Bose–Hubbard model on the simple cubic lattice at fixed chemical potential: moment bootstrap

Each site of the infinite simple cubic lattice holds any number of bosons, n = b†b. A site has 6 neighbours.
H = −Σ_⟨ij⟩ (b_i†b_j + h.c.) + 4 Σ n_i(n_i − 1) − Σ n_i.
Bound e, the lowest energy per site over all particle numbers.

Bounds and proved ranges are rounded outwards (lower ends down, upper ends up). Gaps come from the rounded bounds.

For a first lower bound, dropping (b_i − b_j)†(b_i − b_j) ≥ 0 from every bond leaves 4n(n − 1) − 7n on each site. For n = 0, 1, 2, … this convex function starts 0, −7, −6, 3, so e ≥ −7.

Trial states give the upper bounds −4.272 from a mean-field product with ⟨n⟩ = 1.14 and |⟨b⟩| = 1.00; −4.296 from a product of clusters of 4 sites.

The bootstrap works with the moments of a large periodic lattice's ground state, which stays a ground state when averaged over the space group, complex conjugation and the global phase. Let 1 be a neighbour of site 0, and average over the choices. Then
e = −⟨n⟩ + 4⟨b†²b²⟩ − 6⟨b₀†b₁⟩.
Minimizing this under constraints that the ground state obeys gives a lower bound. For any operators O, the matrix ⟨O†O′⟩ is positive (positivity), and ⟨[H, O]⟩ = 0 (stationarity). As no O can lower the energy, the matrix G(O, O′) = ½⟨O†[H, O′] + O′†[H, O]⟩ is positive too (stability). For example,
G(b, b) = ⟨n⟩ − 8⟨b†²b²⟩ + 6⟨b₀†b₁⟩
G(b†, b†) = −1 + 15⟨n⟩ + 8⟨b†²b²⟩ − 6⟨b₀†b₁⟩
G(n, n) = 6⟨b₀†b₁⟩
G(b², b²) = −6⟨b†²b²⟩ − 16⟨b†³b³⟩ + 12⟨b₀†²b₀b₁⟩
G(b†b², b†b²) = −7⟨b†²b²⟩ − 23⟨b†³b³⟩ − 8⟨b†⁴b⁴⟩ + 12⟨b₀†²b₀b₁⟩ + 6⟨b₀†³b₀²b₁⟩
G(b†², b†²) = 12 + 120⟨n⟩ + 102⟨b†²b²⟩ + 16⟨b†³b³⟩ − 24⟨b₀†b₁⟩ − 12⟨b₀†²b₀b₁⟩
G(b, b†b²) = −7⟨b†²b²⟩ − 8⟨b†³b³⟩ + 6⟨b₀†²b₀b₁⟩

The first rung is positivity for the operators 1, b₀², b₀³, and b, b† and n on site 0 and its 6 neighbours. Later rungs add stationarity and stability, which grow with the moments in use, and these groups of operators with their adjoints (not counting any that the first rung has):
hops (12 operators): b_i†b_j, n_j on bonds at site 0
far (36 operators): b within two steps
cubics (62 operators): b_i, n_i b_i, n_i b_j, b_i†b_j² on the hops' bonds
pairs (25 operators): b_i², b_i b_j there
quartics (37 operators): b_i†²b_i², b_i†²b_i b_j, n_i n_j there
integers: ⟨O†(n₀ − m)(n₀ − m − 1)O′⟩ is positive, for m = 0…3 and O of degree 2 or less
Each dual certificate is checked in interval arithmetic. Its residual is controlled by a priori bounds ⟨b†ᵏbᵏ⟩ ≤ 1.9, 1.7, 1.9, 2.3, … for k = 1, 2, …, which follow from G(bᵏ, bᵏ) ≥ 0.

Each row keeps the earlier constraints. Where there was a choice, the first column shows the gap that each candidate would leave, and the best was taken. Gaps to −4.296 are relative to the size of the best trial state's hopping energy, which is 6.00.
gap if added | added | moments | largest matrix | e ≥ | gap | seconds (other candidates excluded)
– | first rung | 9 | 8 | −7.563 | 54% | 0.03
– | stationarity and stability | 15 | 8 | −7.563 | 54% | 0.02
hops 11%, far 54%, cubics 14%, pairs 54%, quartics 41%, integers 45% | hops | 58 | 20 | −4.968 | 11% | 0.04
far 11%, cubics 6.7%, pairs 8.5%, quartics 6.1%, integers 11% | quartics | 138 | 57 | −4.663 | 6.1% | 0.2
far 6.1%, cubics 5.3%*, pairs 6.1%, integers 5.7% | cubics | 355 | 57 | −4.612 | 5.3%* | 2
far 3.8%, pairs 5.2%, integers 5.2% | far | 495 | 57 | −4.525 | 3.8% | 2
pairs 3.8%, integers 3.8% | integers | 495 | 57 | −4.524 | 3.8% | 2
– | pairs | 495 | 57 | −4.521 | 3.8% | 2
The last rung has 46 stationarity equations. Its gap is 8.9% without stability, 6.7%* without quartics, 5.9% without hops, 5.6% without cubics, 5.2% without far and still 3.8% without any one of integers, pairs or stationarity. An asterisk means that the solver stalled short of the optimum, and the entry is the best that was certified with those constraints or some of them.

Some optimal moments of the first and last rungs follow. They are uncertified, and quantities at an optimum use their unrounded values. Extremizing a moment on the last rung, with the energy held below the best trial state's, proves a range for it. A dash marks a first-rung moment that isn't in e.
moment | first rung | last rung | proved range
⟨n⟩ | 1.37 | 1.15 | 1.06 to 1.23
⟨b†²b²⟩ | 0.52 | 0.69 | 0.55 to 0.80
⟨b₀†b₁⟩ | 1.37 | 1.02 | 0.90 to 1.08
⟨n₀n₁⟩ | – | 1.26 | 1.08 to 1.44
⟨b†³b³⟩ | – | 0.21 | 0.13 to 0.28
At the last optimum, G(b, b†b²)² ≤ G(b, b) G(b†b², b†b²) reads 1.37² ≤ 1.77 × 2.51. The density is strictly between 1 and 2, which excludes a Mott insulator of integer filling. In all, −4.521 ≤ e ≤ −4.296. Fitted to the last rung's moments, the operator A ≈ b₀ + 0.62n₀b₀ − 0.24 Σ_j b_j + 0.02n₀ Σ_j b_j − 0.046 Σ_j n_j b_j has ⟨A†A⟩ = 0.0026 before rounding, against 1.2 for its first term alone, so its square is a nearly tight constraint.

With stationarity, stability, hops, quartics and cubics added, at other chemical potentials:
coefficient of Σ n | e ≥ | trial state's e | ⟨n⟩
3 | −1.06 | −0.87 | 0.39 to 0.70
1 | −2.56 | −2.29 | 0.70 to 0.99
−3 | −7.20 | −6.84 | 1.25 to 1.53
−5 | −10.31 | −9.91 | 1.52 to 1.79